Which excitation classes a density-matrix bound needs: H₂POH, (6e, 6o)

The model geometry is Cs, with these bond lengths in Å: P–O 1.67; O–H1 0.96; P–H2, P–H3 1.43. Angles: H2–P–O 99°, H1–O–P 110°. Dihedral: H2–P–O–H1 −133°. H is the Coulomb Hamiltonian of 6 electrons in the 6 natural orbitals of a ¹A′ CASSCF/cc-pVDZ solution, with 10 inner orbitals (8 a′, 2 a″) kept full. This finite model is defined by its integrals in double precision, and its lower bounds say nothing about the continuum.

Orbitals (Cs labels; main atomic weights):
1 (a′): mixed; O 2p 27%, P 3p 26%, H2/H3 1s 23%
2 (a′): σ(O–H1); O 2p 36%, H2/H3 1s 23%, P 3p 19%
3 (a″): σ(P–H); H2/H3 1s 55%, P 3p 41%
4 (a′): σ*(P–H); H2/H3 1s 50%, P 3p 28%
5 (a″): σ*(P–H); P 3p 49%, H2/H3 1s 43%
6 (a′): σ*(O–H1); H1 1s 59%, O 2p 23%

The determinant Φ with occupations |222000⟩ lies at −417.3410 hartree. E is H's lowest singlet eigenvalue, in millihartree (mEh) from there, and −E will be called the correlation energy. If operators are sorted by whether each index is filled or empty in Φ, which classes tighten the lower bound?

Energy bounds are rounded outwards (lower ones down, upper ones up). The gaps and percentages that follow come from the printed numbers.

⟨H⟩ is linear in the one- and two-electron density matrices (the moments), so its minimum under conditions that every state obeys is a lower bound, here certified in interval arithmetic. The minimizing moments are called the optimum. With annihilators a, occupations n = a†a and their total N, ⟨B†B⟩ ≥ 0 for any linear combination B of monomials aa (D), a†a† (Q) or a†a (G). For aaa (T1) or a†aa (T2), the three-electron terms cancel in ⟨B†B + BB†⟩ ≥ 0. The moments are spin-invariant, and obey the sum rules ⟨X(N − 6)⟩ = ⟨XS_z⟩ = 0 for X = 1 or a†a.

Full CI (95 ¹A′ functions) gives a state Ψ with the leading weights |222000⟩ 0.969, |211110⟩ 0.0048, |220020⟩ 0.0045, |121110⟩ 0.0045, |112002⟩ 0.0045, |202002⟩ 0.0034 and occupations 1.983, 1.979, 1.976, 0.022, 0.021, 0.019. Ψ proves E ≤ −51.0436 and is numerically exact, so a lower bound's gap to that is its own slack. DQG gives E ≥ −51.962 in 0.09 s, a gap of 0.9184 mEh, or 1.8% of the correlation energy.

Write o for an annihilator on the filled orbitals 1, 2 and 3, and v for one on the empty 4, 5 and 6. The column Φ has ⟨B†B⟩, or ⟨B†B + BB†⟩, in Φ for a monomial B on distinct spin orbitals. Moments are uncertified. Barring one class of monomials from the B of DQG gives:
class | monomials | Φ | E ≥ without it | factor on the gap
oo (D) | C(6,2) = 15 | 1 | −52.457 | ×1.54
ov (D) | 6×6 = 36 | 0 | −52.062 | ×1.11
vv (D) | C(6,2) = 15 | 0 | −52.474 | ×1.56
o†o† (Q) | C(6,2) = 15 | 0 | −52.476 | ×1.56
o†v† (Q) | 6×6 = 36 | 0 | −52.117 | ×1.17
v†v† (Q) | C(6,2) = 15 | 1 | −52.433 | ×1.51
o†o (G) | 6×6 = 36 | 0 | −53.44 | ×2.61
o†v (G) | 6×6 = 36 | 0 | −71.2 | ×21.9
v†o (G) | 6×6 = 36 | 1 | −71.2 | ×21.9
v†v (G) | 6×6 = 36 | 0 | −53.83 | ×3.03

Without vv, the optimum violates D, for example on orbitals 3 [σ(P–H)] and 5 [σ*(P–H)]. Take B₁ = a₃↓a₃↑ and B₂ = a₅↓a₅↑.
rounded mean of | Ψ | optimum
B₁†B₁ = n₃↑n₃↓ | 0.983 | 0.986
B₂†B₂ = n₅↑n₅↓ | 0.006 | 0.003
B₁†B₂ = a†₃↑a†₃↓a₅↓a₅↑ | −0.067 | −0.082
In the last column the cross term's size exceeds the Cauchy–Schwarz limit √(0.986×0.003) = 0.054. For B = B₁ + 9B₂, ⟨B†B⟩ = 0.986 + 81×0.003 − 18×0.082 = −0.247, against 0.263 in Ψ.

Without o†o†, the optimum violates Q, for example on orbitals 3 [σ(P–H)] and 5 [σ*(P–H)]. Take B₁ = a†₅↑a†₅↓ and B₂ = a†₃↑a†₃↓.
rounded mean of | Ψ | optimum
B₁†B₁ = (1−n₅↑)(1−n₅↓) = 1 − n₅↑ − n₅↓ + n₅↑n₅↓ | 0.9848 | 0.9853
B₂†B₂ = (1−n₃↑)(1−n₃↓) = 1 − n₃↑ − n₃↓ + n₃↑n₃↓ | 0.0074 | 0.0060
B₁†B₂ = a₅↓a₅↑a†₃↑a†₃↓ = a†₃↑a†₃↓a₅↓a₅↑ | −0.0675 | −0.0849
In the last column the cross term's size exceeds the Cauchy–Schwarz limit √(0.9853×0.0060) = 0.0769. For B = B₁ + 10B₂, ⟨B†B⟩ = 0.9853 + 100×0.0060 − 20×0.0849 = −0.1127, against 0.3748 in Ψ.

Without o†v, the optimum violates G, for example on orbitals 1 [mixed], 2 [σ(O–H1)], 3 [σ(P–H)], 4, 5 [σ*(P–H)] and 6 [σ*(O–H1)]. Take B₁ = a†₄↑a₁↑, B₂ = a†₃↑a₅↑ and B₃ = a†₂↑a₆↑.
rounded mean of | Ψ | optimum
B₁†B₁ = n₁↑(1−n₄↑) = n₁↑ − n₁↑n₄↑ | 0.984 | 0.986
B₂†B₂ = (1−n₃↑)n₅↑ = n₅↑ − n₃↑n₅↑ | 0.007 | 0.014
B₃†B₃ = (1−n₂↑)n₆↑ = n₆↑ − n₂↑n₆↑ | 0.006 | 0.014
B₁†B₂ = a†₁↑a₄↑a†₃↑a₅↑ = a†₁↑a†₃↑a₅↑a₄↑ | 0.002 | 0.100
B₁†B₃ = a†₁↑a₄↑a†₂↑a₆↑ = a†₁↑a†₂↑a₆↑a₄↑ | −0.002 | −0.118
B₂†B₃ = a†₅↑a₃↑a†₂↑a₆↑ = −a†₂↑a†₅↑a₆↑a₃↑ | −0.001 | 0.000
For B = B₁ − 3B₂ + 4B₃, the last column gives ⟨B†B⟩ = 0.986 + 9×0.014 + 16×0.014 − 6×0.100 − 8×0.118 − 24×0.000 = −0.208, against 1.139 in Ψ.

Now add one three-index class to DQG. An eigenvalue is the least value of a condition's mean square over B with coefficients of norm 1, here at the DQG optimum (– if above −10⁻⁵).
class | monomials | Φ | eigenvalue | E ≥ | gap closed
ooo (T1) | C(6,3) = 20 | 1 | – | −51.962 | 0%
oov (T1) | C(6,2)×6 = 90 | 0 | −0.0021 | −51.320 | 70%
ovv (T1) | 6×C(6,2) = 90 | 0 | −0.0020 | −51.272 | 75%
vvv (T1) | C(6,3) = 20 | 1 | – | −51.962 | 0%
o†oo (T2) | 6×C(6,2) = 90 | 0 | −0.0013 | −51.927 | 3.8%
o†ov (T2) | 6×6×6 = 216 | 0 | −0.0021 | −51.353 | 66%
o†vv (T2) | 6×C(6,2) = 90 | 1 | – | −51.962 | 0%
v†oo (T2) | 6×C(6,2) = 90 | 1 | – | −51.962 | 0%
v†ov (T2) | 6×6×6 = 216 | 0 | −0.0023 | −51.250 | 78%
v†vv (T2) | 6×C(6,2) = 90 | 0 | −0.0015 | −51.894 | 7.4%

Within v†ov, the DQG optimum violates T2, for example on orbitals 1 [mixed] and 4, 5 [σ*(P–H)]. Take B₁ = a†₄↓a₅↑a₁↓ and B₂ = a†₅↓a₄↑a₁↓ (braces are anticommutators).
rounded mean of | Ψ | DQG
{B₁†, B₁} = n₁↓(1−n₄↓)n₅↑ + (1−n₁↓)n₄↓(1−n₅↑) = n₄↓ − n₁↓n₄↓ + n₁↓n₅↑ − n₄↓n₅↑ | 0.0070 | 0.0107
{B₂†, B₂} = n₁↓n₄↑(1−n₅↓) + (1−n₁↓)(1−n₄↑)n₅↓ | 0.0050 | 0.0023
{B₁†, B₂} = −[n₁↓ + (1−n₁↓)]a†₅↑a†₅↓a₄↓a₄↑ = −a†₅↑a†₅↓a₄↓a₄↑ | −0.0055 | −0.0065
In the last column the cross term's size exceeds the Cauchy–Schwarz limit √(0.0107×0.0023) = 0.0050. For B = B₁ + 2B₂, ⟨B†B + BB†⟩ = 0.0107 + 4×0.0023 − 4×0.0065 = −0.0061, against 0.0050 in Ψ. Alone, this 2×2 block gives E ≥ −51.932, closing 3.3% of the gap.

Two classes in the same B also bring their cross terms. The best six of the 21 pairs within T1 or T2:
pair | their separate shares | E ≥ | gap closed
o†vv with v†ov | 0% and 78% | −51.1810 | 85%
o†ov with v†oo | 66% and 0% | −51.1835 | 85%
ovv with ooo | 75% and 0% | −51.1838 | 85%
o†ov with v†ov | 66% and 78% | −51.1865 | 84%
oov with vvv | 70% and 0% | −51.1902 | 84%
oov with ovv | 70% and 75% | −51.2049 | 82%

Across o†vv and v†ov, the DQG optimum violates T2, for example on orbitals 1 [mixed], 2 [σ(O–H1)], 3 [σ(P–H)], 4, 5 [σ*(P–H)] and 6 [σ*(O–H1)]. Take B₁ = a†₂↓a₆↑a₄↑, B₂ = a†₁↓a₆↑a₄↑, B₃ = a†₆↓a₅↑a₃↑ and B₄ = a†₆↓a₄↑a₂↑, with {B₁†, B₃} = {B₂†, B₃} = 0.
rounded mean of | Ψ | DQG
{B₁†, B₁} = (1−n₂↓)n₄↑n₆↑ + n₂↓(1−n₄↑)(1−n₆↑) = n₂↓ − n₂↓n₄↑ − n₂↓n₆↑ + n₄↑n₆↑ | 0.97773 | 0.98506
{B₂†, B₂} = (1−n₁↓)n₄↑n₆↑ + n₁↓(1−n₄↑)(1−n₆↑) | 0.97783 | 0.98477
{B₃†, B₃} = n₃↑n₅↑(1−n₆↓) + (1−n₃↑)(1−n₅↑)n₆↓ | 0.00342 | 0.00713
{B₄†, B₄} = n₂↑n₄↑(1−n₆↓) + (1−n₂↑)(1−n₄↑)n₆↓ | 0.01360 | 0.00634
{B₁†, B₂} = −[n₄↑n₆↑ − (1−n₄↑)(1−n₆↑)]a†₁↓a₂↓ = (1 − n₄↑ − n₆↑)a†₁↓a₂↓ | 0.00180 | 0.00351
{B₁†, B₄} = [n₄↑ + (1−n₄↑)]a†₆↑a†₆↓a₂↓a₂↑ = a†₆↑a†₆↓a₂↓a₂↑ | −0.05809 | −0.05838
{B₂†, B₄} = −[n₄↑ + (1−n₄↑)]a†₆↑a†₆↓a₂↑a₁↓ = −a†₆↑a†₆↓a₂↑a₁↓ | −0.04747 | −0.04700
{B₃†, B₄} = [(1−n₆↓) + n₆↓]a†₃↑a†₅↑a₄↑a₂↑ = a†₃↑a†₅↑a₄↑a₂↑ | −0.00297 | −0.00243
For B = 2B₁ + 2B₂ + 12B₃ + 37B₄, the last column gives ⟨B†B + BB†⟩ = 4×0.98506 + 4×0.98477 + 144×0.00713 + 1369×0.00634 + 8×0.00351 − 148×0.05838 − 148×0.04700 − 888×0.00243 = −0.14050, against 8.68728 in Ψ. Alone, this 4×4 block gains next to nothing.

Across o†ov and v†oo, the DQG optimum violates T2, for example on orbitals 1 [mixed], 2 [σ(O–H1)], 3 [σ(P–H)] and 5 [σ*(P–H)]. Take B₁ = a†₅↓a₃↑a₁↑, B₂ = a†₃↓a₅↑a₂↑ and B₃ = a†₂↓a₅↑a₃↑, with {B₁†, B₂} = 0.
rounded mean of | Ψ | DQG
{B₁†, B₁} = n₁↑n₃↑(1−n₅↓) + (1−n₁↑)(1−n₃↑)n₅↓ = n₅↓ + n₁↑n₃↑ − n₁↑n₅↓ − n₃↑n₅↓ | 0.97767 | 0.97991
{B₂†, B₂} = n₂↑(1−n₃↓)n₅↑ + (1−n₂↑)n₃↓(1−n₅↑) | 0.01297 | 0.01137
{B₃†, B₃} = (1−n₂↓)n₃↑n₅↑ + n₂↓(1−n₃↑)(1−n₅↑) | 0.00442 | 0.00102
{B₁†, B₃} = [n₃↑ + (1−n₃↑)]a†₁↑a†₂↓a₅↓a₅↑ = a†₁↑a†₂↓a₅↓a₅↑ | 0.01685 | 0.01854
{B₂†, B₃} = −[n₅↑ + (1−n₅↑)]a†₂↑a†₂↓a₃↓a₃↑ = −a†₂↑a†₂↓a₃↓a₃↑ | −0.00274 | −0.00354
For B = B₁ − 10B₂ − 32B₃, the last column gives ⟨B†B + BB†⟩ = 0.97991 + 100×0.01137 + 1024×0.00102 − 64×0.01854 − 640×0.00354 = −0.29077, against 3.96875 in Ψ. Alone, this 3×3 block gains next to nothing.

From the best pair, classes are added according to the eigenvalue that they expose at the last optimum.
added | eigenvalue | spin-adapted operators | E ≥ | gap over −E | DQG gap closed | seconds
o†vv, v†ov | −0.0035 | 117 | −51.1810 | 0.27% | 85% | 0.2
o†ov | −0.00026 | 198 | −51.0933 | 0.097% | 95% | 0.4
o†oo | −0.00015 | 234 | −51.0568 | 0.026% | 99% | 0.5
v†oo | −0.00001 | 270 | −51.0499 | 0.012% | 99.3% | 0.6
v†vv, ooo, oov, ovv, vvv | not calculated | 396 | −51.0448 | 0.0024% | 99.9% | 0.8

With 30% of the operators, o†vv and v†ov bring 85% of what all of T1 and T2 bring.